An electron in a hard sphere with a rhombic field and an electric field

In atomic units and without spin, H = ½p² + 20(x² − y²) + 10z in the continuum ball r < 1, with ψ = 0 at its wall. Enclose E, the lowest level with L_z ≡ 1 mod 2 and even parity in y. Levels are counted within that sector.

Bounds are rounded outwards (lower ones and floors down, upper ones up). Gaps come from the printed numbers.

Split off U = 20(x² − y²) + 10z, which is at least −20 − 10 = −30 in the ball. The rest separates, and local energies bound its first levels:
level | orbital (m) | at least | with U = −30
1 | 2p (1) | 10.09 | −19.91
2 | 3d (1) | 16.60 | −13.40
3 | 4f (1) | 24.41 | −5.59
4 | 4f (3) | 24.41 | −5.59
5 | 3p (1) | 29.83 | −0.17
6 | 5g (1) | 33.47 | 3.47
7 | 5g (3) | 33.47 | 3.47
8 | 4d (1) | 41.35 | 11.35
9 | 6h (1) | 43.76 | 13.76
10 | 6h (3) | 43.76 | 13.76
11 | 6h (5) | 43.76 | 13.76
12 | 5f (1) | 54.25 | 24.25

Try f = r(1 − r)Y(1, 1), where Y(ℓ, m) are normalized spherical harmonics with Condon–Shortley signs, taken real and going as cos mφ.
  (x² − y²)Y(1, 1) = r²[(2/5)Y(1, 1) + (√210/35)Y(3, 3) − (√14/35)Y(3, 1)], and ⟨r²⟩ = 5/12.
  zY(1, 1) = r[(√5/5)Y(2, 1)], and ⟨r⟩ = 5/8.
With ⟨½p²⟩ = 21/2, E ≤ 10.5 + 10/3 ≤ 13.84, and the variance is 66.06. Temple's bound E ≥ ⟨H⟩ − variance/(ρ − ⟨H⟩) needs a floor ρ under level 2 but above ⟨H⟩, and −13.40 is too low.

To raise it, replace U by sU − 30(1 − s), so that every level rises with s. A floor ρ for one level then stays valid at larger s. There, each negative root of (H − ρ)v = μ(H − ρ)²v in a basis gives a floor ρ + 1/μ for one of the levels below (Lehmann). With 308 polynomials, and each s chosen beforehand from their Ritz values:
s | floor used | new floors, from level 1 | seconds, given the matrices
0.25 | 24.25 for level 12 | −11.80, −5.32, 1.61, 2.71, 8.05, 10.63, 11.92, 19.40, 20.71, 21.34, 22.33 | 0.04
0.45 | 19.40 for level 8 | −5.50, 1.06, 7.25, 9.26, 14.64, 16.29, 18.63 | 0.04
0.5 | 18.63 for level 7 | −3.96, 2.65, 8.65, 10.89, 16.28, 17.70 | 0.04
0.65 | 16.28 for level 5 | 0.62, 7.36, 12.82, 15.74 | 0.04
0.7 | 15.74 for level 4 | 2.12, 8.92, 14.21 | 0.03
0.85 | 14.21 for level 3 | 6.57, 13.56 | 0.03
With ρ = 13.56 as the floor for level 2, the single function f still gives nothing. Four orthogonal functions, each normalized, do better:
function | row of H | row of H² | coefficient
r(1 − r)Y(1, 1) | 13.83, 4.26, 2.89, 3.81 | 257.4, 336.2, 103.4, 176.9 | 10
r(1 − r)(r − 5/8)Y(1, 1) | 4.26, 35.86, 1.34, 2.95 | 336.2, 1893.5, 106.9, 255.1 | −2
r²(1 − r)Y(2, 1) | 2.89, 1.34, 20.91, 0 | 103.4, 106.9, 617.8, 16.9 | −1
r³(1 − r)Y(3, 3) | 3.81, 2.95, 0, 27.50 | 176.9, 255.1, 16.9, 1196.4 | −1
That mixture has ⟨H⟩ ≈ 1287.61/106 ≈ 12.15, ⟨H²⟩ ≈ 17556/106 ≈ 165.6 and variance 18.0, so −1 ≤ E ≤ 13.

Lehmann's lower bound is Temple's for the best mixture. Here it and Ritz's upper bound use polynomials in r, x, y and z that vanish at the wall, and Δ ≈ 7.17 is the distance to level 2.
degree | functions | Lehmann from 13.56 | Ritz | gap/Δ | seconds, given the matrices
2 | 1 | no bound | 13.84 | – | 0.003
3 | 3 | −7 | 13 | 2.8 | 0.004
4 | 7 | 5.8 | 11.3 | 0.77 | 0.005
5 | 13 | 9.8 | 11.1 | 0.18 | 0.005
6 | 22 | 10.55 | 10.96 | 0.057 | 0.005
8 | 50 | 10.928 | 10.943 | 0.0021 | 0.005
10 | 95 | 10.94169 | 10.94190 | 2.9e-5 | 0.009
12 | 161 | 10.9418877 | 10.9418893 | 2.2e-7 | 0.02
The first floor, −13.40, is below E itself.

The best function has ⟨x² − y²⟩ ≈ 0.0471 (f has 0.167) and ⟨z⟩ ≈ −0.211 (f has 0), and its largest weights are 0.7926 on Y(1, 1), 0.1333 on Y(2, 1), 0.0559 on Y(3, 3), 0.0107 on Y(3, 1) and 0.0053 on Y(4, 3) (uncertified).

Scaling the applied fields:
factor | steps in s | level 2's floor before | after | lower | upper
0.1 | 1 | 13.60 | 16.85 | 10.3735 | 10.3736
0.3 | 2 | 7.60 | 17.28 | 10.7989 | 10.7990
0.7 | 4 | −4.40 | 17.92 | 11.1254 | 11.1256
1 | 6 | −13.40 | 13.56 | 10.9418 | 10.9419
At factor 1.3 no bound was found.